One electron on the bare nuclei of isoxazole

The 8 nuclei of C₃H₃NO are fixed by this idealized Z-matrix, in bohr and degrees:
C1
C2 C1 2.66
N3 C2 2.52 C1 112
O4 N3 2.62 C2 105 C1 0
C5 O4 2.56 N3 109 C2 0
H6 C1 2.04 C2 128.5 N3 180
H7 C2 2.04 C1 129 C5 180
H8 C5 2.04 C1 135 C2 180
One nonrelativistic electron in ℝ³ has H = −½Δ − Σ Zᵢ/rᵢ in atomic units. We enclose the deepest levels of this ion, C₃H₃NO³⁵⁺.

Bounds are rounded outwards (lower ones down, upper ones up). Percentages come from the printed numbers.

Near a nucleus Z, the other 7 attract by Φ + U₁ + U₂ + …, where the multipole Uₗ has the angular mean square (Mₗrˡ)²/(2l+1), so M₁ is the field. Its 1s level should be near e = −Z²/2 − Φ. Distances are shown rounded, but all sums use them unrounded.
C1: Φ = 6/2.66 + 7/4.30 + 8/4.20 + 6/2.56 + 1/2.04 + 2×1/4.25 ≈ 9.101, so e ≈ −27.101. The fields, 0.92 from C5, 0.85 from C2, 0.45 from O4, 0.38 from N3 and 3 more, combine to M₁ = 1.68; M₂ = 0.517 and M₃ = 0.234.
C2: Φ = 6/2.66 + 7/2.52 + 8/4.08 + 6/4.11 + 1/4.24 + 1/2.04 + 1/6.14 ≈ 9.345, so e ≈ −27.345. The fields, 1.1 from N3, 0.85 from C1, 0.48 from O4, 0.36 from C5 and 3 more, combine to M₁ = 1.69; M₂ = 0.554 and M₃ = 0.270.
N3: Φ = 6/4.30 + 6/2.52 + 8/2.62 + 6/4.22 + 1/6.26 + 1/3.94 + 1/6.08 ≈ 8.832, so e ≈ −33.332. The fields, 1.2 from O4, 0.94 from C2, 0.34 from C5, 0.33 from C1 and 3 more, combine to M₁ = 1.98; M₂ = 0.510 and M₃ = 0.259.
O4: Φ = 6/4.20 + 6/4.08 + 7/2.62 + 6/2.56 + 1/6.17 + 1/6.01 + 1/3.89 ≈ 8.503, so e ≈ −40.503. The fields, 1.0 from N3, 0.92 from C5, 0.36 from C2, 0.34 from C1 and 3 more, combine to M₁ = 1.85; M₂ = 0.483 and M₃ = 0.238.
C5: Φ = 6/2.56 + 6/4.11 + 7/4.22 + 8/2.56 + 1/4.13 + 1/6.11 + 1/2.04 ≈ 9.490, so e ≈ −27.490. The fields, 1.2 from O4, 0.92 from C1, 0.39 from N3, 0.36 from C2 and 3 more, combine to M₁ = 1.76; M₂ = 0.581 and M₃ = 0.294.

Cutting space into disjoint balls and their exterior, with Neumann conditions, lowers every level. For a nucleus alone in a ball of radius d, the slopes of hydrogen's regular s and p solutions at Zd give floors, in units of Z²: O (d = 0.7) has its first two levels above −0.503×64 and −0.181×64; N (d = 0.8) has its first two levels above −0.503×49 and −0.181×49; C (d = 0.9) has its first two levels above −0.504×36 and −0.183×36; H (d = 0.6) has no level under −2.557. In O4's ball the others attract by at most Σ Z/(distance − 0.7) ≈ 6/3.50 + 6/3.38 + 7/1.92 + 6/1.86 + 1/5.47 + 1/5.31 + 1/3.19, which rounds up to 11.1. The exterior's potential is harmonic, so it is lowest on some ball's surface. For each ball, here are that attraction, the floors under its first two levels, and the floor under the potential on its surface.
ball | others | first | second | surface
C1 | 13.0 | −31.2 | −19.6 | −19.7
C2 | 13.5 | −31.7 | −20.1 | −20.2
N3 | 12.1 | −36.8 | −21.0 | −20.9
O4 | 11.1 | −43.3 | −22.7 | −22.6
C5 | 13.9 | −32.1 | −20.5 | −20.6
H8 (the worst H) | 11.0 | −13.6 | – | −12.7
So at most 5 levels lie under ρ = −22.7, set by O4's second level, and the ground energy is at least −43.3, against −648 for the united atom.

With that count, Temple's lower bound lies about σ²/(−22.7 − e) under the energy of a trial function with variance σ². A plain 1s has σ² ≈ M₁²/Z² + 9M₂²/2Z⁴ + 45M₃²/Z⁶. The factor 1 + Σ Uₗ(1/(lZ²) + r/((l+1)Z)), over l ≤ L, cancels those multipoles and gains about 9M₁²/4Z⁴ + 15M₂²/2Z⁶ + 525M₃²/8Z⁸.
C1: σ² ≈ 1.68²/36 + 0.517²/288 + 0.234²/1037 ≈ 0.079, and with every remainder bounded it is at most 0.080, costing 0.080/4.40 = 0.018. Polarizing gains 0.0049 + 4.3×10⁻⁵ + 2.1×10⁻⁶, and leaves σ² ≤ 0.0016, 0.00028, 0.00022 for L = 1, 2, 3.
C2: σ² ≈ 1.69²/36 + 0.554²/288 + 0.270²/1037 ≈ 0.080, and with every remainder bounded it is at most 0.082, costing 0.082/4.65 = 0.018. Polarizing gains 0.0050 + 4.9×10⁻⁵ + 2.8×10⁻⁶, and leaves σ² ≤ 0.0018, 0.00032, 0.00023 for L = 1, 2, 3.
N3: σ² ≈ 1.98²/49 + 0.510²/534 + 0.259²/2614 ≈ 0.081, and with every remainder bounded it is at most 0.081, costing 0.081/10.6 = 0.0076. Polarizing gains 0.0037 + 1.7×10⁻⁵ + 7.6×10⁻⁷, and leaves σ² ≤ 0.00074, 0.00014, 0.00011 for L = 1, 2, 3.
O4: σ² ≈ 1.85²/64 + 0.483²/910 + 0.238²/5825 ≈ 0.054, and with every remainder bounded it is at most 0.054, costing 0.054/17.8 = 0.0030. Polarizing gains 0.0019 + 6.7×10⁻⁶ + 2.2×10⁻⁷, and leaves σ² ≤ 0.00033, 3.9×10⁻⁵, 2.7×10⁻⁵ for L = 1, 2, 3.
C5: σ² ≈ 1.76²/36 + 0.581²/288 + 0.294²/1037 ≈ 0.087, and with every remainder bounded it is at most 0.088, costing 0.088/4.79 = 0.018. Polarizing gains 0.0054 + 5.4×10⁻⁵ + 3.4×10⁻⁶, and leaves σ² ≤ 0.0019, 0.00038, 0.00027 for L = 1, 2, 3.

Lehmann's method treats the 5 functions together: if (H−λ)(H−ρ) is negative on the span of m of them, m levels lie between λ and ρ. Terms between sites are bounded by Cauchy–Schwarz. This and Ritz's upper bounds take 0.5 s of interval arithmetic. The table has each level's enclosure without polarization, its widths before rounding as L grows, and the best enclosure.
level | near | L=0 | widths at L=1, 2, 3 | best | width/Φ
1 | O4 | [−40.5057, −40.5026] | 2×10⁻⁵, 2×10⁻⁶, 1×10⁻⁶ | [−40.504523, −40.504521] | 2×10⁻⁵%
2 | N3 | [−33.3399, −33.3322] | 7×10⁻⁵, 1×10⁻⁵, 9×10⁻⁶ | [−33.335919, −33.335910] | 0.0001%
3 | C5 | [−27.509, −27.489] | 0.0004, 8×10⁻⁵, 6×10⁻⁵ | [−27.49539, −27.49532] | 0.0007%
4 | C2 | [−27.363, −27.345] | 0.0004, 7×10⁻⁵, 5×10⁻⁵ | [−27.35038, −27.35032] | 0.0006%
5 | C1 | [−27.119, −27.100] | 0.0004, 7×10⁻⁵, 5×10⁻⁵ | [−27.10576, −27.10569] | 0.0008%

The C levels spread over at least 0.389, from C5 up to C1. To more digits C5's e is in [−27.4898799, −27.4898798], so level 3 lies between 0.00544 and 0.00552 below it. The balls' −43.3 was 6.9% too low.